The anatomy of a DQG certificate for the methaniminyl radical (H₂CN) with C–H at 1.6 Å, (9e, 9o)

The model geometry is planar C2v, with these bond lengths in Å: C–N 1.24; each C–H 1.11. Angle: H1–C–H2 117°. From there C–H1 and C–H2 are set to 1.6 Å, the pieces moving rigidly. H is the Coulomb Hamiltonian of 9 electrons in the 9 natural orbitals of a ²B₂ CASSCF/cc-pVDZ solution, with 3 inner orbitals (3 a₁) kept full. This finite model is defined by its integrals in double precision, and its lower bounds say nothing about the continuum.

Orbitals (C2v labels; main atomic weights):
1 (a₁): σ(C–N); N 2p 56%, C 2s 29%
2 (b₁): π(C–N); N 2p 54%, C 2p 46%
3 (b₂): σ(C–H); C 2p 48%, H 1s 31%
4 (a₁): σ(C–H); H 1s 39%, C 2p 32%
5 (b₂): nonbonding; N 2p 58%, H 1s 41%
6 (a₁): σ*(C–H); H 1s 60%, C 2s 25%
7 (b₁): π*(C–N); C 2p 53%, N 2p 46%
8 (b₂): σ*(C–H); C 2p 52%, H 1s 27%
9 (a₁): σ*(C–N); C 2p 35%, N 2p 26%, C 2s 17%

The determinant Φ with occupations |222210000⟩ and unpaired spins up lies at −93.2598 hartree. E is H's lowest doublet eigenvalue, in millihartree (mEh) from there, and −E will be called the correlation energy. Which spin and symmetry blocks of the D, Q and G conditions carry the lower bound, and which squares hold its slack?

Energy bounds are rounded outwards (lower ones down, upper ones up). The gaps and percentages that follow come from the printed numbers, except the channels' shares in Φ and Ψ, which are rounded to add up to 100%.

⟨H⟩ is linear in the one- and two-electron density matrices (the moments), so its minimum under conditions that every state obeys is a lower bound, here certified in interval arithmetic. The minimizing moments are called the optimum. With annihilators a, occupations n = a†a and their total N, ⟨B†B⟩ ≥ 0 for any linear combination B of monomials aa (D), a†a† (Q) or a†a (G). For aaa (T1) or a†aa (T2), the three-electron terms cancel in ⟨B†B + BB†⟩ ≥ 0. T2′ is ⟨B†B + CC†⟩ ≥ 0, where C is of type a†aa and B adds single annihilators to it. The moments are averaged over the doublet (Φ's and Ψ's below, too), and obey the sum rules ⟨S²⟩ = 3/4 and ⟨X(N − 9)⟩ = 0 for X = 1 or a†a. So the 9 electrons form 12 singlet and 24 triplet pairs, as do the 9 holes. The singlet operators are P(p,q) = (a_p↑a_q↓ + a_q↑a_p↓)/√2, P(p,p) = a_p↑a_p↓ and C(p,q) = (a†_p↑a_q↑ + a†_p↓a_q↓)/√2, and the triplets are represented by R(p,q) = a_p↑a_q↑ and M(p,q) = a†_p↑a_q↓. Each condition thus splits into a singlet and a triplet channel, which are matrices with a row for each operator.

Full CI (2,252 ²B₂ functions) gives a state Ψ with the leading weights |222210000⟩ 0.838, |202210200⟩ 0.021, |222111000⟩ 0.020, |221210010⟩ 0.019, |222012000⟩ 0.014, |221111010⟩ 0.012 and occupations 1.978, 1.916, 1.913, 1.910, 1.000, 0.110, 0.084, 0.067, 0.021. Ψ proves E ≤ −186.58 and is numerically exact, so a lower bound's gap to that is its own slack. DQG gives E ≥ −233.5 in 0.5 s, a gap of 46.92 mEh, or 25% of the correlation energy.

The multipliers found write H − L = Σ w B†B, with L the bound and w ≥ 0 in mEh, up to the sum rules and the spin average. So in Φ the squares add up to −L = 233.5 mEh. These are the largest, with the leading terms of each normalized B (all such details are uncertified).
block | terms of B that annihilate Φ | its other terms | w | ⟨B†B⟩ in Φ | product
G singlet A₁ | 0.57 C(1,9) + 0.38 C(2,7) − 0.24 C(3,5) + … | 0.21 C(4,4) − 0.17 C(1,1) + 0.17 C(7,2) + 0.13 C(8,5) − 0.12 C(5,3) + … | 1584 | 0.061 | 96.6
G singlet A₁ | 0.42 C(1,9) + 0.41 C(4,6) + 0.33 C(3,8) + … | 0.29 C(1,1) − 0.18 C(4,4) − 0.17 C(5,5) + 0.12 C(6,4) − 0.12 C(3,3) + … | 840 | 0.039 | 32.8
G singlet B₂ | 0.46 C(6,8) + 0.37 C(5,6) − 0.37 C(4,5) + … | 0.12 C(6,5) − 0.12 C(5,4) − 0.06 C(6,3) − 0.02 C(8,1) + … | 682 | 0.019 | 13.0
G triplet A₁ | 0.85 M(1,9) + 0.24 M(4,9) + 0.21 M(2,7) + … | −0.08 M(7,2) − 0.07 M(9,1) + 0.06 M(5,5) − 0.05 M(8,3) − 0.02 M(8,5) + … | 629 | 0.016 | 10.1
That is 65% of the sum.

In Ψ they add up to the gap, and the bound would be exact if every B annihilated Ψ. These are the largest there.
block | terms of B that annihilate Φ | its other terms | w | ⟨B†B⟩ in Ψ | product
G singlet A₁ | 0.57 C(1,9) + 0.38 C(2,7) − 0.24 C(3,5) + … | 0.21 C(4,4) − 0.17 C(1,1) + 0.17 C(7,2) + 0.13 C(8,5) − 0.12 C(5,3) + … | 1584 | 0.0026 | 4.12
G singlet B₁ | 0.50 C(1,7) + 0.49 C(2,9) + 0.38 C(1,2) + … | −0.07 C(7,4) − 0.06 C(6,2) + 0.03 C(9,2) + 0.03 C(7,1) | 385 | 0.0062 | 2.39
G singlet A₁ | 0.42 C(1,9) + 0.41 C(4,6) + 0.33 C(3,8) + … | 0.29 C(1,1) − 0.18 C(4,4) − 0.17 C(5,5) + 0.12 C(6,4) − 0.12 C(3,3) + … | 840 | 0.0028 | 2.35
D triplet A₁ | 0.81 R(1,9) + 0.41 R(2,7) + 0.27 R(4,9) + … | −0.02 R(3,5) | 882 | 0.0026 | 2.29
That is 24% of the sum.

Each channel's share of those two sums, over all its squares before rounding, and the bound without it:
channel | rows | in Φ | in Ψ | E ≥ without it | factor on the gap
D singlet | 45 | 8% | 10% | −241.3 | ×1.17
D triplet | 36 | < 1% | 6% | −236.1 | ×1.06
Q singlet | 45 | 6% | 7% | −241.2 | ×1.16
Q triplet | 36 | < 1% | 4% | −233.9 | ×1.01
G singlet | 81 | 72% | 51% | −1276 | ×23.2
G triplet | 81 | 14% | 22% | −253.1 | ×1.42

Without the G singlet, the optimum violates G, for example on orbitals 1 [σ(C–N)] and 4 [σ(C–H)]. Take B₁ = a†₁↑a₄↑ and B₂ = a†₁↓a₄↓.
rounded mean of | Ψ | optimum
B₁†B₁ = (1−n₁↑)n₄↑ = n₄↑ − n₁↑n₄↑ | 0.010 | −0.027
B₂†B₂ = (1−n₁↓)n₄↓ = n₄↓ − n₁↓n₄↓ | 0.010 | −0.027
B₁†B₂ = a†₄↑a₁↑a†₁↓a₄↓ = −a†₁↓a†₄↑a₄↓a₁↑ | 0.000 | −0.069
The last column's −0.027 for B₁ is already impossible, and the cross term makes it worse. For B = B₁ + B₂, ⟨B†B⟩ = −0.027 − 0.027 − 2×0.069 = −0.192, against 0.020 in Ψ.

Without the G triplet, the optimum violates G, for example on orbitals 1 [σ(C–N)] and 9 [σ*(C–N)]. Take B₁ = a†₁↑a₁↓ and B₂ = a†₉↑a₉↓.
rounded mean of | Ψ | optimum
B₁†B₁ = (1−n₁↑)n₁↓ = n₁↓ − n₁↑n₁↓ | 0.008 | 0.002
B₂†B₂ = (1−n₉↑)n₉↓ = n₉↓ − n₉↑n₉↓ | 0.007 | 0.000
B₁†B₂ = a†₁↓a₁↑a†₉↑a₉↓ = a†₁↓a†₉↑a₉↓a₁↑ | −0.004 | −0.007
In the last column B₂ has a mean square of about zero, which by Cauchy–Schwarz leaves no room for such a cross term. For B = B₁ + B₂, ⟨B†B⟩ = 0.002 + 0.000 − 2×0.007 = −0.012, against 0.007 in Ψ.

Without the D singlet, the optimum violates D, for example on orbitals 5 [nonbonding] and 6 [σ*(C–H)]. Take B₁ = a₆↓a₆↑ and B₂ = a₅↓a₅↑.
rounded mean of | Ψ | optimum
B₁†B₁ = n₆↑n₆↓ | 0.029 | 0.029
B₂†B₂ = n₅↑n₅↓ | 0.013 | 0.020
B₁†B₂ = a†₆↑a†₆↓a₅↓a₅↑ | −0.002 | −0.044
In the last column the cross term's size exceeds the Cauchy–Schwarz limit √(0.029×0.020) = 0.024. For B = B₁ + B₂, ⟨B†B⟩ = 0.029 + 0.020 − 2×0.044 = −0.039, against 0.038 in Ψ.

Without the Q singlet, the optimum violates Q, for example on orbitals 1 [σ(C–N)] and 5 [nonbonding]. Take B₁ = a†₁↑a†₁↓ and B₂ = a†₅↑a†₅↓.
rounded mean of | Ψ | optimum
B₁†B₁ = (1−n₁↑)(1−n₁↓) = 1 − n₁↑ − n₁↓ + n₁↑n₁↓ | 0.003 | 0.010
B₂†B₂ = (1−n₅↑)(1−n₅↓) = 1 − n₅↑ − n₅↓ + n₅↑n₅↓ | 0.013 | −0.012
B₁†B₂ = a₁↓a₁↑a†₅↑a†₅↓ = a†₅↑a†₅↓a₁↓a₁↑ | 0.000 | −0.049
The last column's −0.012 for B₂ is already impossible, and the cross term makes it worse. For B = B₁ + B₂, ⟨B†B⟩ = 0.010 − 0.012 − 2×0.049 = −0.100, against 0.016 in Ψ.

Without the D triplet, the optimum violates D, for example on orbitals 2 [π(C–N)] and 7 [π*(C–N)]. For B = a₇↑a₂↑, B†B = n₂↑n₇↑ has the mean 0.005 in Ψ, but −0.003 in that optimum.

Dropping a single symmetry block of G gives these lower bounds, and factors on the gap.
symmetry | rows | singlet | triplet
A₁ | 29 | −1236 (×22.4) | −250.5 (×1.36)
A₂ | 12 | −237.0 (×1.07) | −233.5 (×1.00)
B₁ | 16 | −242.9 (×1.20) | −234.5 (×1.02)
B₂ | 24 | −257.2 (×1.51) | −236.7 (×1.07)

Adding three-index channels to DQG, one at a time:
added | rows | E ≥ | gap closed | seconds
T1 doublet | 240 | −208.1 | 54% | 0.8
T1 quartet | 84 | −225.4 | 17% | 0.5
T2′ doublet | 738 | −189.88 | 93% | 4.4
T2′ quartet | 324 | −215.3 | 39% | 0.9
all four | 1386 | −189.82 | 93% | 5.9